Ground state of 11 particles with the Yukawa repulsion exp(−r)/r on a ring torus

11 identical classical particles lie on the torus (ρ − 1.5)² + z² = 1 (ρ is the distance from the z axis). Each of the 55 pairs adds v = exp(−r)/r, with r the straight-line distance. Enclose the lowest energy E₀ over all configurations.

Bounds are rounded outwards (lower ones down, upper ones up). Gaps come from the printed bounds.

The tangent in r² at r = 3.71 gives v ≥ 0.022135 − 0.0011289r² (rounded outwards). All points lie in a ball of squared radius 6.25, so Σ_pairs r² ≤ 756.25, and E₀ ≥ 0.36. A regular 11-gon at ρ = 2.5 has the distances 1.409, 2.703, 3.779, 4.548, 4.949. Unrounded, they give v = 0.17355, 0.024782, 0.0060473, 0.0023277, 0.0014325, so E₀ ≤ 2.290.

The best of 600 numerical descents (point group C2), with its particles grouped by place on the meridian, and with distances and energies from the unrounded positions:
particles | ρ | z | azimuths φ (°) | nearest r | Σv within
5 | 1.82 to 2.37 | 0.49 to 0.95 | 0 98 176 242 304 | 1.87 to 1.93 | 0.230
1 | 2.5 | 0 | 43 | 1.94 | 0
5 | 1.82 to 2.37 | −0.95 to −0.49 | 85 142 203 269 347 | 1.87 to 1.93 | 0.230
Pairs between rows add 0.130 (1 with 2), 0.739 (1 with 3), 0.130 (2 with 3). The total, verified and rounded up, gives E₀ ≤ 1.459.

Let K(x, x′) = Σ_m K_m(s, s′) cos m(φ − φ′), s being the place on the meridian. If each K_m is a positive semidefinite form in a few functions of s, then Σ_ij K, with i = j included, is a sum of squares. Subtracting it and sharing the one-body terms among the pairs gives E₀ ≥ 55 min [v − 2K(x, x′) + W(x) + W(x′)] with W = −K(x, x)/10. With functions adapted to the trial configuration above, a semidefinite program picks K at sampled positions, and the minimum is then bounded rigorously on small cells that cover all positions. Its dual, the relaxed optimum, is a pair distribution that no configuration need have. The table gives its (uncertified) particle count and mean z in zones cut midway between the rows above. Gaps are relative to 11a|v′(a)| = 2.45, with a = 1.92 the median nearest distance.
functions for m = 0, 1, … | relaxed optimum | lower bound | gap | seconds
3 1 1 | 5.35 at 0.6, 0.05 at 0.03, 5.6 at −0.59 | 0.819 | 26% | 6.8
4 2 2 1 | 2.34 at 0.81, 6.54 at 0.01, 2.12 at −0.93 | 1.209 | 10% | 7.2
6 4 3 2 2 1 | 5.52 at 0.76, 0.02 at ≈0, 5.46 at −0.77 | 1.434 | 1.0% | 6.8
8 7 5 4 3 3 2 1 | 5.5 at 0.79, 0.01 at −0.01, 5.49 at −0.79 | 1.440 | 0.78% | 11
12 9 9 7 6 5 4 3 2 2 1 | 5.49 at 0.79, 0.01 at ≈0, 5.5 at −0.79 | 1.442 | 0.69% | 14

Of the best kernel's gap of 0.017 (with shares from unrounded values), 19% is the trial's Σ_ij K, led by m = 2 (12%). Passing from sampled positions to whole cells loses 4%, and the rest is pairs above the minimum.

In all, 1.442 ≤ E₀ ≤ 1.459, a gap of 0.69% against the tangent's 45%.